The order of 3 forms of O₃, by two-sided energy bounds

A. Ozone, O₃, lies in the yz plane, with z pointing from O along the bisector of its two equal bonds. It has O–O′ = 1.25 Å and ∠O′OO′ = 118°. Its state is the lowest ¹A₁ in C₂v, from 2b₂² 4a₁² 5a₁² 3b₂² 1b₁² 4b₂² 6a₁² 1a₂².
B. Ozone, O₃, lies in the yz plane, with z pointing from O along the bisector of its two equal bonds. It has O–O′ = 1.29 Å and ∠O′OO′ = 130°. Its state is the lowest ³B₁ in C₂v, from 2b₂² 4a₁² 5a₁² 1b₁² 3b₂² 1a₂² 4b₂² 6a₁¹ 2b₁¹.
C. O₃ is an equilateral triangle in the yz plane with a vertex on the z axis. It has O–O = 1.43 Å. Its state is the lowest ¹A₁ in C₂v, from 2e′⁴ 1a₂″² 3a₁′² 3e′⁴ 1e″⁴.

At each geometry Ĥ is the Coulomb Hamiltonian of 16 electrons (8 more are frozen) in 11 orbitals: the highest occupied orbitals of restricted Hartree–Fock in cc-pVTZ, and the virtual combinations that complete the STO-3G space by largest overlap. Its rounded integrals define a finite-basis problem, not the continuum one. Bound the energy differences, in mEh, from k Lanczos steps on each Hartree–Fock (HF) determinant. Bounds are rounded outwards. Widths are taken from the printed bounds; other table entries, intermediate steps and diagnostics use unrounded values.

As exceptions, Ritz differences, bounds on differences and percentages based on them come from bounds that are already rounded. The percentage after “at least” is rounded down.

Count each spectrum from its own HF energy (−224.348 Eh for A), so that the first Lanczos element is a₁ = 0. Later diagonal elements are a_k, and off-diagonal ones b_k. β is the second level rounded down, proved by an untimed Cholesky factorization of the whole matrix with its lowest state lifted. Percentages are the largest uncertified weights of excitations.
form | HF energy | states | second level | β | largest part of b₁² | b₁ | a₂ | b₂
A | 0 | 2351 | 57% 6a₁² → 2b₁² | 76 | 13% 3b₂ 1b₁ → 2b₁ 5b₂ | 558.77 | 1987.65 | 998.66
B | 38.99018 | 3288 | 49% 1a₂ 4b₂ → 6a₁ 2b₁ | 37 | 8.8% 1b₁ 3b₂ → 2b₁ 5b₂ | 513.08 | 1892.09 | 949.64
C | 18.47008 | 2351 | 57% 1e″² → 1a₂′² | 247 | 26% 3a₁′ 3e′ → 1a₂′ 4e′ | 498.71 | 1571.11 | 719.34

The lowest Ritz value U is an upper bound, and Temple's U − σ²/(β − U) a lower one. Lehmann's, the best from the same moments, is the lowest level after adding the diagonal element that makes β an eigenvalue. Take k = 2. For A, U = 1987.65/2 − √(1987.65²/4 + 558.77²) ≈ −146.31, with the residual σ = 998.66×146.31/√(558.77² + 146.31²) = 252.96, so Temple gives −146.31 − 252.96²/222.31 ≈ −434.2. Lehmann's extra element is 76 + 998.66²/(1987.65 − 76 + 558.77²/76) = 241.7, which gives −390.4. For C, U = 1571.11/2 − √(1571.11²/4 + 498.71²) ≈ −144.93, with the residual σ = 719.34×144.93/√(498.71² + 144.93²) = 200.74, so Temple gives −144.93 − 200.74²/391.93 ≈ −247.8. Lehmann's extra element is 247 + 719.34²/(1571.11 − 247 + 498.71²/247) = 469.0, which gives −233.1.

To enclose the difference between C and A (uncertified, 41.83), start from that of the HF energies, add a bound on the first one's correlation energy, and subtract the opposite bound on the second's. The correlation energies shown use Lehmann's bound:
k | ms | correlation, A | correlation, C | Ritz difference (no bound) | Temple | Lehmann | width/difference
1 | 11 | [−4108.3, 0] | [−1007.0, 0] | 18.5 | [−988.6, 4126.8] | [−988.6, 4126.8] | 120
2 | 22 | [−390.4, −146.3] | [−233.1, −144.9] | 19.9 | [−83.1, 307.8] | [−68.4, 264.0] | 7.9
3 | 33 | [−234.6, −170.5] | [−176.0, −161.0] | 27.97 | [8.8, 121.3] | [12.9, 92.1] | 1.9
4 | 44 | [−205.6, −178.8] | [−167.7, −163.6] | 33.67 | [27.6, 85.9] | [29.5, 60.5] | 0.74
6 | 65 | [−191.6, −185.1] | [−165.04, −164.70] | 38.87 | [38.35, 56.08] | [38.53, 45.38] | 0.16
8 | 85 | [−189.2, −187.5] | [−164.831, −164.794] | 41.18 | [41.112, 46.277] | [41.139, 42.877] | 0.042
10 | 110 | [−188.42, −188.07] | [−164.809, −164.805] | 41.74 | [41.728, 42.496] | [41.731, 42.086] | 0.0085
12 | 130 | [−188.211, −188.153] | [−164.808, −164.806] | 41.82 | [41.815, 41.930] | [41.815, 41.876] | 0.0015

Against the uncertified −188.17 and −164.81, the printed upper bounds at k = 4 are off by 9.37 and 1.21, which cancel to 8.16 in their difference. In the enclosure they add, along with Lehmann's 17.43 and 2.89, to 30.9 before its own rounding. The first row to prove that C lies above A is k = 3. Correlation within this space raises the difference by at least 126%.

form | largest weights (uncertified) | correlation, k = 12 | above A | kJ/mol | CCSD(T), kJ/mol
A | 85% RHF and 5.9% 1a₂² → 2b₁² | [−188.211, −188.153] | 0 | 0 | 0
B | 82% ROHF and 5.1% 1a₂ 4b₂ → 6a₁ 2b₁ | [−173.72, −173.53] | [53.423, 53.672] | [140.26, 140.92] | 140.9
C | 89% RHF and 2.3% 3e′² → 1a₂′² | [−164.808, −164.806] | [41.815, 41.876] | [109.78, 109.95] | 115.2

No other symmetry of the same spin in this space falls below these bounds. The last column, uncertified, correlates the valence electrons in all of cc-pVTZ. It puts C 4.9% above the middle of its interval.